Bounds on two electrons on six charges 5/4 (centred pentagon, R = 1.5 bohr) carried over from other molecules

Two electrons move in the continuum around fixed point charges: X(2), X(3), X(4), X(5) and X(6) go round a regular pentagon, at a distance R from X(1) at its centre, where R = 1.5. In atomic units Ĥ = h₁ + h₂ + 1/r₁₂, with h = −∇²/2 − (5/4)/r_X(1) − (5/4)/r_X(2) − (5/4)/r_X(3) − (5/4)/r_X(4) − (5/4)/r_X(5) − (5/4)/r_X(6). Energies omit the Coulomb energy among the centres, 5·(25/16)/1.5 + 5·(25/16)/1.7633 + 5·(25/16)/2.8532 ≈ 12.377. The point group is D5h, with X(1) at (0, 0, 0) and X(2) at (1.50, 0, 0) and the others placed by symmetry. How well do certified results for other charges and sizes bound the energy E of its lowest singlet and triplet, with no new integral?

Bounds are rounded outwards (lower ones down, upper ones up), with L/κ and its weighted sum rounded down and the cost of missing charge up. Percentages come from the printed numbers.

Let another molecule have the certified lower bound L, and fit on some of these centres when enlarged κ times. Scaling gives κT − ΣZ/r + 1/r₁₂ ≥ L/κ with its charges Z, where T is the kinetic energy. Averaging over equivalent placings shares those charges out. From a library of solved molecules of comparable charge and size, a linear program picks some, with weights w that use no more repulsion than Ĥ has (Σw ≤ 1), and leave a share t = 1 − Σwκ ≥ 0 of T. If charges totalling z are missing once w is rounded down, they and tT are bounded like a hydrogenic atom, which costs z²/t for singlets and 5z²/(8t) for triplets. Then E is at least Σ wL/κ less that cost. Each row names a molecule, its charges and the centres that it is put on, and κ is the first two centres' distance here over that in the molecule (rounded up if irrational).

singlets of diatomics | L | κ | Z at X(1) | Z at X(2) | L/κ | w
Li₂⁴⁺ (3, 3) on X(1), X(2) | −11.539 | 1.5/2 = 0.75 | 3 | 0.6 | −15.386 | 0.313
Li₂⁴⁺ (3, 3) on X(2), X(3) | −10.670 | 1.763356/3 ≈ 0.58779 | 0 | 1.2 | −18.153 | 0.038
Be₂⁶⁺ (4, 4) on X(2), X(4) | −18.805 | 2.85317/2.5 ≈ 1.14127 | 0 | 1.6 | −16.478 | 0.595
C₂¹⁰⁺ (6, 6) on X(1), X(2) | −44.857 | 1.5/1.25 = 1.2 | 6 | 1.2 | −37.381 | 0.051
weighted sum |  | 0.99734167 | 1.245 | 1.2466 | −17.2165 | 0.997

With z = 0.005 + 5·0.0034 and t = 0.00265833, E ≥ −17.2165 − 0.1821 = −17.3986.

singlets of up to five centres | L | κ | Z at X(1) | Z at X(2) | L/κ | w
B₂⁸⁺ (5, 5) on X(1), X(2) | −32.327 | 1.5/1.25 = 1.2 | 5 | 1 | −26.940 | 0.084
C₂¹⁰⁺ (6, 6) on X(1), X(2) | −50.861 | 1.5/0.8 = 1.875 | 6 | 1.2 | −27.126 | 0.137
H₅³⁺ (1, 1, 1, 1, 1) on X(2), X(3), X(4), X(5), X(6) | −3.217 | 1.763356/3 ≈ 0.58779 | 0 | 1 | −5.474 | 0.555
He₅⁸⁺ (2, 2, 2, 2, 2) on X(2), X(3), X(4), X(5), X(6) | −15.520 | 1.763356/1.25 ≈ 1.41069 | 0 | 2 | −11.002 | 0.222
weighted sum |  | 0.99707163 | 1.242 | 1.2474 | −11.4598 | 0.998

With z = 0.008 + 5·0.0026 and t = 0.00292837, E ≥ −11.4598 − 0.1506 = −11.6104.

singlets of up to six centres | L | κ | Z at X(1) | Z at X(2) | L/κ | w
H₆⁴⁺ (1, 1, 1, 1, 1, 1) on X(1), X(2), X(3), X(4), X(5), X(6) | −7.682 | 1.5/1.25 = 1.2 | 1 | 1 | −6.402 | 11/36
H₆⁴⁺ (1, 1, 1, 1, 1, 1) on X(1), X(2), X(3), X(4), X(5), X(6) | −5.366 | 1.5/2 = 0.75 | 1 | 1 | −7.155 | 4/9
He₆¹⁰⁺ (2, 2, 2, 2, 2, 2) on X(1), X(2), X(3), X(4), X(5), X(6) | −18.981 | 1.5/1.25 = 1.2 | 2 | 2 | −15.818 | 0.25
weighted sum |  | 1 | 1.25 | 1.25 | −9.0907 | 1

No charge is missing, so E ≥ −9.0907. From above, the library's best singlet trial function for this shape, that of H₆⁴⁺ (1, 1, 1, 1, 1, 1) on X(1), X(2), X(3), X(4), X(5), X(6), with κ = 0.75, has T ≤ 1.165, 1/r₁₂ ≤ 0.544 and Σ1/r ≥ 1.871 at X(1) and 1.040 at X(2)/X(3)/X(4)/X(5)/X(6), so E ≤ 1.165/0.75² + (0.544 − 1.25·1.871 − 6.25·1.040)/0.75 ≤ −8.988.

triplets of diatomics | L | κ | Z at X(1) | Z at X(2) | L/κ | w
Li₂⁴⁺ (3, 3) on X(1), X(2) | −11.508 | 1.5/2 = 0.75 | 3 | 0.6 | −15.344 | 0.096
BeLi⁵⁺ (4, 3) on X(1), X(2) | −15.518 | 1.5/2 = 0.75 | 4 | 0.6 | −20.691 | 0.24
Be₂⁶⁺ (4, 4) on X(2), X(4) | −18.805 | 2.85317/2.5 ≈ 1.14127 | 0 | 1.6 | −16.478 | 0.655
weighted sum |  | 0.99953185 | 1.248 | 1.2496 | −17.2320 | 0.991

With z = 0.002 + 5·0.0004 and t = 0.00046815, E ≥ −17.2320 − 0.0214 = −17.2534.

triplets of up to five centres | L | κ | Z at X(1) | Z at X(2) | L/κ | w
BHe⁵⁺ (5, 2) on X(1), X(2) | −19.284 | 1.5/1.25 = 1.2 | 5 | 0.4 | −16.070 | 0.097
CBe⁸⁺ (6, 4) on X(1), X(2) | −33.279 | 1.5/1.25 = 1.2 | 6 | 0.8 | −27.733 | 0.127
H₅³⁺ (1, 1, 1, 1, 1) on X(2), X(3), X(4), X(5), X(6) | −3.121 | 1.763356/3 ≈ 0.58779 | 0 | 1 | −5.310 | 0.441
He₅⁸⁺ (2, 2, 2, 2, 2) on X(2), X(3), X(4), X(5), X(6) | −14.732 | 1.763356/1.25 ≈ 1.41069 | 0 | 2 | −10.444 | 0.333
weighted sum |  | 0.99777516 | 1.247 | 1.2474 | −10.9005 | 0.998

With z = 0.003 + 5·0.0026 and t = 0.00222484, E ≥ −10.9005 − 0.0720 = −10.9725.

triplets of up to six centres | L | κ | Z at X(1) | Z at X(2) | L/κ | w
H₆⁴⁺ (1, 1, 1, 1, 1, 1) on X(1), X(2), X(3), X(4), X(5), X(6) | −6.847 | 1.5/1.25 = 1.2 | 1 | 1 | −5.706 | 11/36
H₆⁴⁺ (1, 1, 1, 1, 1, 1) on X(1), X(2), X(3), X(4), X(5), X(6) | −4.983 | 1.5/2 = 0.75 | 1 | 1 | −6.644 | 4/9
He₆¹⁰⁺ (2, 2, 2, 2, 2, 2) on X(1), X(2), X(3), X(4), X(5), X(6) | −17.649 | 1.5/1.25 = 1.2 | 2 | 2 | −14.708 | 0.25
weighted sum |  | 1 | 1.25 | 1.25 | −8.3734 | 1

No charge is missing, so E ≥ −8.3734. From above, the library's best triplet trial function for this shape, that of H₆⁴⁺ (1, 1, 1, 1, 1, 1) on X(1), X(2), X(3), X(4), X(5), X(6), with κ = 0.75, has T ≤ 1.451, 1/r₁₂ ≤ 0.390 and Σ1/r ≥ 1.543 at X(1) and 1.055 at X(2)/X(3)/X(4)/X(5)/X(6), so E ≤ 1.451/0.75² + (0.390 − 1.25·1.543 − 6.25·1.055)/0.75 ≤ −8.263.

Solving this system directly shows the losses. In brackets is each bound's distance from the direct upper bound, relative to the ionization energy (the ion's ground energy, from a separate trial function, less this level's upper bound: −4.914 + 8.999 = 4.085 for ¹A₁′, −4.914 + 8.275 = 3.361 for ³E₁′):

spin | direct enclosure | direct, without electron repulsion | carried lower bounds | carried upper bound
singlet | [−8.9994921, −8.9994724] | −9.830 (20%) | −17.3986 (206%), −11.6104 (64%), −9.0907 (2.2%) | −8.988 (0.28%)
triplet | [−8.2759751, −8.2759177] | −8.816 (16%) | −17.2534 (267%), −10.9725 (80%), −8.3734 (2.9%) | −8.263 (0.38%)

The carried bounds alone put the triplet at least 0.6146 above the singlet.